Consistent marginals for the spin-½ Heisenberg J₁–J₂ chain with a field along x

Each site n ∈ ℤ has a spin Sₙ of length ½ (ħ = 1), and

H = Σₙ [Sₙ·Sₙ₊₁ + 2 Sₙ·Sₙ₊₂ − 0.5 Sˣₙ].

Bound the ground-state energy per site, e, by requiring a cluster's density matrix to look translation invariant.

Gaps and percentages come from the printed, rounded numbers, unless stated otherwise.

On S₁…S₅, sharing each term equally among its copies gives

K = (1/4) (S₁·S₂ + S₂·S₃ + S₃·S₄ + S₄·S₅) + (2/3) (S₁·S₃ + S₂·S₄ + S₃·S₅) − (1/10) (Sˣ₁ + Sˣ₂ + Sˣ₃ + Sˣ₄ + Sˣ₅),

whose translates add up to H. The lowest of the 32 levels of K is −1.2309. So e ≥ −1.231 (bounds are verified and rounded outwards). Averaged over translations, the true state has the same reduced density matrix (marginal) on S₁…S₄ and S₂…S₅, and minimizing ⟨K⟩ under that condition raises the bound to −1.022. To see what matters, each row below requires one more operator to have the same mean on all its copies in the cluster. Each was picked for its gain and simplicity, from up to 13 tried at that step.

operator | copies' means in the previous optimal density matrix | e ≥ | part of the full gain so far | lost if only this row is dropped (from unrounded values)
Sₙ·Sₙ₊₂ | −0.49, −0.74, −0.49 | −1.090 | 67% | 69%
Sˣₙ | 0.22, 0.09, −0.12, 0.09, 0.22 | −1.050 | 87% | 29%
Sₙ·Sₙ₊₁ | −0.16, 0.03, 0.03, −0.16 | −1.023 | 99.5% | 13%

The multipliers of these conditions add terms that cancel between translates. Rounded, they give the certificate

K′ = 0.17 S₁·S₂ + 0.33 S₂·S₃ + 0.33 S₃·S₄ + 0.17 S₄·S₅ + 0.99 S₁·S₃ + 0.02 S₂·S₄ + 0.99 S₃·S₅ − 0.08 Sˣ₁ − 0.02 Sˣ₂ − 0.3 Sˣ₃ − 0.02 Sˣ₄ − 0.08 Sˣ₅.

The lowest of the 32 levels of K′ is −1.0261. So e ≥ −1.027. The last row's −1.023 uses the multipliers before rounding, and the full −1.022 uses all the conditions, in separate certificates.

On S₁…S₇, equal shares give −1.0919, and equal marginals on S₁…S₆ and S₂…S₇ give −1.0061.

operator | copies' means in the previous optimal density matrix | e ≥ | part of the full gain so far | lost if only this row is dropped (from unrounded values)
Sₙ·Sₙ₊₂ | −0.68, −0.49, −0.24, −0.49, −0.68 | −1.0456 | 54% | 48%
Sˣₙ | −0.002, 0.32, 0.01, −0.16, 0.01, 0.32, −0.002 | −1.0149 | 90% | 41%
Sₙ·Sₙ₊₁ | −0.12, 0.03, −0.03, −0.03, 0.03, −0.12 | −1.0076 | 98% | 8%

Rounded, the multipliers of these conditions give

K″ = 0.12 S₁·S₂ + 0.22 S₂·S₃ + 0.16 S₃·S₄ + 0.16 S₄·S₅ + 0.22 S₅·S₆ + 0.12 S₆·S₇ + 0.49 S₁·S₃ + 0.03 S₂·S₄ + 0.96 S₃·S₅ + 0.03 S₄·S₆ + 0.49 S₅·S₇ − 0.11 Sˣ₁ − 0.14 Sˣ₃ − 0.14 Sˣ₅ − 0.11 Sˣ₇.

The lowest of the 128 levels of K″ is −1.0079. So e ≥ −1.0079. The last row's −1.0076 uses the multipliers before rounding, and the full −1.0061 uses all the conditions, in separate certificates.

Matrix-product states of bond dimension χ give e ≤ −0.704 (χ = 2), −0.874 (χ = 4), −0.891 (χ = 8), −0.902 (χ = 16) and −0.904 (χ = 32). The best product state found has −0.528, so the correlation energy is about 0.376. The table's three lower bounds impose no condition, equal means for the terms of H, and equal marginals. The gap from the third to −0.904 is given relative to the correlation energy.

cluster | states | no condition | terms of H | marginals | gap | time
S₁S₂S₃ | 8 | −19/12 | −1.5 | −1.5 | 159% | 0.02 s
S₁…S₄ | 16 | −1.514 | −1.5 | −1.5 | 159% | 0.01 s
S₁…S₅ | 32 | −1.231 | −1.023 | −1.022 | 31% | 0.02 s
S₁…S₆ | 64 | −1.101 | −1.022 | −1.018 | 30% | 0.2 s
S₁…S₇ | 128 | −1.0919 | −1.0076 | −1.0061 | 27% | 3 s

Hence −1.0061 ≤ e ≤ −0.904. The lower bound comes from the marginals on S₁…S₇, by a separate certificate that is not printed. On S₁…S₇, operators outside H close 1% of the gap left at −1.0076.

uncertified mean | optimum on 5 spins | on 7 | trial state
Sₙ·Sₙ₊₁ | −0.029 | −0.013 | −0.028
Sₙ·Sₙ₊₂ | −0.488 | −0.496 | −0.431
Sˣₙ | 0.031 | 0.000 | 0.026

The optimum has entropy 2.17 bits on S₁…S₅ but 2.39 on S₁…S₄, a drop that no translation-invariant state can have. On S₁…S₇ the drop is 1.0 bits.

With coefficient g on O = Sˣₙ, equal marginals within S₁…S₆ and freshly optimized trial states with χ ≤ 16 give:

g | e ≥ | e ≤ | product state | gap | ⟨O⟩ at the optimum | in the trial state
−0.25 | −1.013 | −0.897 | −0.519 | 31% | 0.007 | 0.012
−0.5 | −1.018 | −0.902 | −0.528 | 31% | 0.027 | 0.026
−0.75 | −1.027 | −0.910 | −0.543 | 32% | 0.048 | 0.040
−1 | −1.042 | −0.922 | −0.565 | 34% | 0.067 | 0.054
−1.5 | −1.085 | −0.956 | −0.627 | 39% | 0.106 | 0.084